Building the Kantorovich potential of four electrons on 12 sites of a simple cubic lattice

A finite lattice model has four electrons, at most one per site. The sites are A (1,1,0), B (0,1,1), C (1,1,1), D (0,2,1), E (1,2,1), F (2,2,1), G (0,3,1), H (2,3,1), J (0,0,2), K (0,1,2), L (0,2,2), M (1,2,2). The Coulomb pair energy 36/r is rounded to w = 36, 25, 21, 18, 16, 15, 13, 12, 11, 10 at squared distances r² = 1, 2, 3, 4, 5, 6, 8, 9, 10, 14. The mean occupations are ρ = A 0.4, B 0.2, C 0.4, D 0.2, E 0.4, F 0.4, G 0.2, H 0.4, J 0.4, K 0.4, L 0.2, M 0.4. A plan is a mixture of configurations (lists of occupied sites) with these means, and V is the least mean repulsion of any plan. No quantum state with these occupations has less.

The pair energies are
   B  C  D  E  F  G  H  J  K  L  M
A 25 36 21 25 21 15 15 15 16 15 16
B    36 36 25 16 18 13 25 36 25 21
C       25 36 25 16 16 21 25 21 25
D          36 18 36 16 16 25 36 25
E             36 25 25 15 21 25 36
F                16 36 12 15 16 25
G                   18 11 16 25 21
H                      10 12 15 21
J                         36 18 16
K                            36 25
L                               36

Given any potential u on the sites, call a configuration's repulsion minus its sum of u its net energy. If c is the lowest of the 495 net energies, averaging gives V ≥ c + Σ u_i ρ_i. Start from u = 0. The lowest configuration is AGHJ, so V ≥ c = 15 + 15 + 15 + 18 + 11 + 10 = 84.

If every lowest configuration has at most k electrons in a set S, but ρ(S) > k, raising u on S by δ gains δ(ρ(S) − k), until a fuller configuration ties. Each step scans many sets for an S with a large gain. It lists the configurations that are lowest, then one that ties with them soonest and its present net energy.
1. S = BCDEKM has ρ = 2 but gets none from AGHJ. AGHK has 1 there, at 92, so δ = 8. Now u = (0, 8, 8, 8, 8, 0, 0, 0, 0, 8, 0, 8), c = 84, V ≥ 100.
2. S = CEFLM has ρ = 1.8 but gets at most 1 from AGHJ, AGHK, CGHJ. CFGJ has 2 there, at 101 − 8 = 93, so δ = 9. Now u = (0, 8, 17, 8, 17, 9, 0, 0, 0, 8, 9, 17), c = 75, V ≥ 107.2.
3. S = ABCE has ρ = 1.4 but gets at most 1 from CFGJ, CGHJ, CHJL, CHJM, FGJM. ABHM has 2 there, at 111 − 8 − 17 = 86, so δ = 11. Now u = (11, 19, 28, 8, 28, 9, 0, 0, 0, 8, 9, 17), c = 64, V ≥ 111.6.
4. S = DEFKM has ρ = 1.8 but gets at most 1 from ABHM, CFGJ, CGHJ, CHJL, CHJM. AEHK has 2 there, at 114 − 11 − 28 − 8 = 67, so δ = 3. Now u = (11, 19, 28, 11, 31, 12, 0, 0, 0, 11, 9, 20), c = 61, V ≥ 114.
5. S = DEFGHLM has ρ = 2.2 but gets 2 from ABHM, AEHK, AEJM, CFGJ, CHJM. BFGM has 3 there, at 117 − 19 − 12 − 20 = 66, so δ = 5. Now u = (11, 19, 28, 16, 36, 17, 5, 5, 0, 11, 14, 25), c = 51, V ≥ 115.
6. S = D has ρ = 0.2 but gets none from ABHM, AEHK, AEJM, BFGM, CFGJ, CHJM. CDHM has 1 there, at 128 − 28 − 16 − 5 − 25 = 54, so δ = 3. Now u = (11, 19, 28, 19, 36, 17, 5, 5, 0, 11, 14, 25), c = 51, V ≥ 115.6.
7. S = L has ρ = 0.2 but gets none from ABHM, AEHK, AEJM, BFGM, CDHM, CFGJ, CHJM, DFJM. AEJL has 1 there, at 113 − 11 − 36 − 14 = 52, so δ = 1. Now u = (11, 19, 28, 19, 36, 17, 5, 5, 0, 11, 15, 25), c = 51, V ≥ 115.8.
8. S = BCKL has ρ = 1.2 but gets at most 1 from ABHM, AEHK, AEJL, AEJM, BFGM, CDHM, CFGJ, CHJM, DFJM. CFGK has 2 there, at 113 − 28 − 17 − 5 − 11 = 52, so δ = 1. Now u = (11, 20, 29, 19, 36, 17, 5, 5, 0, 12, 16, 25), c = 50, V ≥ 116.
9. S = BDJK has ρ = 1.2 but gets 1 from ABHM, AEHK, AEJL, BFGM, CDHM, CFGJ, CFGK, CHJM. CDHJ has 2 there, at 104 − 29 − 19 − 5 = 51, so δ = 1. Now u = (11, 21, 29, 20, 36, 17, 5, 5, 1, 13, 16, 25), c = 49, V ≥ 116.2.

No set is short now, yet the lowest configurations still can't be mixed into ρ. Maximizing over all potentials at once, a linear program, gives u = (10, 25, 31, 22, 38, 15, 2, 1, 1, 17, 16, 26), c = 48 and V ≥ 116.6. Its lowest configurations do yield a plan, which attains that bound:
probability | configuration | repulsion | sum of u
0.2 | AEHK | 25 + 15 + 16 + 25 + 21 + 12 = 114 | 66
0.2 | AEJL | 25 + 15 + 15 + 15 + 25 + 18 = 113 | 65
0.2 | BFJM | 16 + 25 + 21 + 12 + 25 + 16 = 115 | 67
0.2 | CDHM | 25 + 16 + 25 + 16 + 25 + 21 = 128 | 80
0.2 | CFGK | 25 + 16 + 25 + 16 + 15 + 16 = 113 | 65
Hence V = 0.2·114 + 0.2·113 + 0.2·115 + 0.2·128 + 0.2·113 = 116.6, which is 47.64 below the mean field, Σ_{i<j} w_ij ρ_i ρ_j = 164.24. Relative to that 47.64, the gap was 68% initially, 20% after step 2, 3.4% after step 5, 1.7% after step 7 and 0.84% after step 9.

A state with this density exceeds V by its mean net energy above c. The next configurations are ABEM (1 above), ABHM (1 above), BCHM (1 above), BEFL (1 above), BFGM (1 above) and CDFM (1 above), which ties with two others. So any state with this density, quantum or classical, whose repulsion is at most 116.7 has at least 90% of its probability on the 17 lowest ones.